Random pinning in a harmonic dimerized chain: the zero-point energy

Atoms of mass 1 on the infinite dimerized chain (odd and even bonds alternate) have one displacement x each. A site has 1 odd bond and 1 even bond. A bond costs ½K(x_i − x_j)², with K = 1 (odd) and 2 (even), and each site has a tether ½x². Independently, with probability 1/2, each tether has its stiffness multiplied by 4.
Bound the quantum ground-state energy per atom, e, with ħ = 1.

Bounds and ranges, including those in percent, are rounded outwards (lower ends down, upper ends up). Gaps and other percentages come from the printed bounds.

Let ξ = 1 or 4 be the factor on a tether's stiffness, so that ξ_k = ⟨ξᵏ⟩ = 5/2, 17/2, 65/2, 257/2. With D the force-constant matrix in mass-weighted coordinates, e = ½ tr √D per atom. This is 0.954061 to 0.954062 if every ξ = 1, and 1.305228 to 1.305229 if every ξ = 4. It is jointly concave in the ξ's and, as a trace norm, jointly convex in their square roots. By Jensen's inequality, the uniform crystal with ξ = 5/2 gives e ≤ 1.1465, and that with ξ = 9/4 = ⟨√ξ⟩² gives e ≥ 1.1173. Raising one ξ lowers D^(−1/2), and with it the slope of e in any other, so e is also concave in the probability. Two pure domains thus give e ≥ 1/2 × 0.954061 + 1/2 × 1.305228 ≥ 1.1296.

At most μ₀ = 1 mode per atom can have ω > 0. The moments μ_k = tr Dᵏ per atom are sums over closed walks on the atoms. Staying has the weight (3 + ξ)/m, and stepping along a bond −K/m. Using one tether j times brings a factor ξ_j:
μ₁ = 3 + ξ₁ = 11/2
μ₂ = 14 + 6ξ₁ + ξ₂ = 75/2
μ₃ = 72 + 42ξ₁ + 9ξ₂ + ξ₃ = 286
μ₄ = 384 + 288ξ₁ + 74ξ₂ + 10ξ₁² + 12ξ₃ + ξ₄ = 2314

Now 2e sums ω over the modes, and μ_k sums ω²ᵏ. By Hölder's inequality, e ≤ ½√(μ₀μ₁) ≤ 1.1727 and e ≥ ½√(μ₁³/μ₂) ≥ 1.0531. Polynomials that are nonnegative for ω ≥ 0 and have no odd power beyond ω, summed over the modes, do better:
(ω − 1.5)²(ω − 3)²(ω² + 9ω + 24.75) = ω⁶ − 27ω⁴ + 379.6875ω² − 820.125ω + 501.1875 ≥ 0, so 1640.25e ≤ 501.1875μ₀ + 379.6875μ₁ − 27μ₂ + μ₃, or e ≤ 1.1358.
ω(ω − 2)²(ω − 3)²(31ω³ + 310ω² + 1111ω + 1500) = 31ω⁸ − 842ω⁶ + 8623ω⁴ − 50004ω² + 54000ω ≥ 0, so 108000e ≥ 50004μ₁ − 8623μ₂ + 842μ₃ − 31μ₄, or e ≥ 1.1179.

Such polynomials with n double roots need the moments up to μ_2n, and the best roots are Gauss nodes. The moments are exact, from an expansion in the fluctuations of ξ with the listed number of terms.
n | μ_2n/μ_(2n−1) | terms | e ≥ | e ≤ | gap/upper bound | seconds from n − 1 to n
2 | 8.09 | 10 | 1.1194 | 1.1345 | 1.3% | 0.001
3 | 8.56 | 22 | 1.12953 | 1.13222 | 0.24% | 0.001
4 | 8.81 | 44 | 1.13135 | 1.13196 | 0.054% | 0.001
5 | 8.96 | 84 | 1.131794 | 1.131907 | 0.010% | 0.001
6 | 9.07 | 155 | 1.131875 | 1.131901 | 0.0023% | 0.002
7 | 9.16 | 278 | 1.131893 | 1.131900 | 0.00062% | 0.002
In all, 1.131893 ≤ e ≤ 1.131900.

The random mixture lies 0.198% to 0.200% above two pure domains. At other probabilities, with n = 15:
probability | μ₁ | μ₂ | e ≥ | e ≤ | excess over domains
0.1 | 4.3 | 24.3 | 0.990023 | 0.990024 | 0.085% to 0.086%
0.25 | 4.75 | 29.25 | 1.043586 | 1.043587 | 0.166% to 0.167%
0.75 | 6.25 | 45.75 | 1.219087 | 1.219088 | 0.135% to 0.136%
0.9 | 6.7 | 50.7 | 1.270893 | 1.270894 | 0.061% to 0.062%